5 repelling beads joined by 6 springs into two beads bridged by strands of 1, 2 and 3 springs

Classical beads a to e move in three dimensions. Each of the springs ab, ac, ae, bc, bd, de has the energy r²/2, and each of the 10 pairs of beads adds 1/r, r being their distance. Springs can cross. Enclose the lowest energy E₀.

Bounds are rounded outwards (lower ones down, upper ones up), the best c down, and energies in other dimensions up. Gaps come from the printed bounds.

For any w > 0, 1/r ≥ m(w) − wr²/2 with m = (3/2)w^(1/3), and equality at w = 1/r³. Giving each pair a weight w leaves Σ m(w) plus a quadratic form in the positions, with the matrix Ω = L − L(w), where L is the springs' graph Laplacian and L(w) that of the weights. So Ω ⪰ 0 proves E₀ ≥ Σ m(w).

Equal weights. The degrees are 3, 3, 2, 2, 2, and det(λ − L) = λ(λ² − 5λ + 5)(λ² − 7λ + 11). Its lowest nonzero root, 1.38197, must cover the eigenvalue 5w of L(w), so w = 0.2763 (rounded down) and E₀ ≥ 9.76.

Paths. There are 6, 4 pairs at graph distances D = 1, 2. Try w = c/D³. By Cauchy–Schwarz a pair's r² is at most D times the sum of r² along a shortest path, so it loads each spring there by c/D², shared equally among such paths. The loads, divided by c, are
ae bd: 1 + 2/4 = 1.5
ab ac bc de: 1 + 1/4 = 1.25
Loads up to 1 keep Ω ⪰ 0, so c ≈ 0.6667. The unrounded c gives m ≈ 1.3104, 0.6552 and E₀ ≥ 10.48. Testing Ω directly allows c = 0.7534, for 10.91.

Free weights. E is convex in the Gram matrix of the beads, so its minimum in 4 dimensions is easy to find, and its unrounded distances give the best w, here rounded down.
pairs | D | r | w | m
ab | 1 | 1.056 | 0.848 | 1.41979
ac bc | 1 | 1.082 | 0.789 | 1.38606
ae bd | 1 | 1.190 | 0.592 | 1.25950
de | 1 | 1.111 | 0.729 | 1.35000
ad be | 2 | 1.609 | 0.239 | 0.93087
cd ce | 2 | 2.206 | 0.0932 | 0.68009
Ω has the diagonal 0.532, 0.532, 0.236, 0.347, 0.347, and exact elimination finds only the positive pivots 0.532, 0.489, 0.001, 0.003. So E₀ ≥ 11.2828. Weights of 14 digits (<0.01 s) give 11.287555, and with the best of 150 descents in 3D,
11.287555 ≤ E₀ ≤ 11.287556.

Relative to the upper bound, the gap is 14% with equal weights, 7.2% with paths, 3.3% with the best c and under 0.0001% with free weights. The relaxed optimum spans 2 dimensions (numerically), with Σx² = 3.31, 1.17 along its principal axes. In a ground state the form ½ Σ Ω_ij x_i·x_j of the 14-digit weights can't exceed their gap, 1×10⁻⁶. Past its lowest 3, the eigenvalues of that Ω exceed 0.68, so the squared distances from a plane sum to at most 3×10⁻⁶. In 1D the best found is 12.738.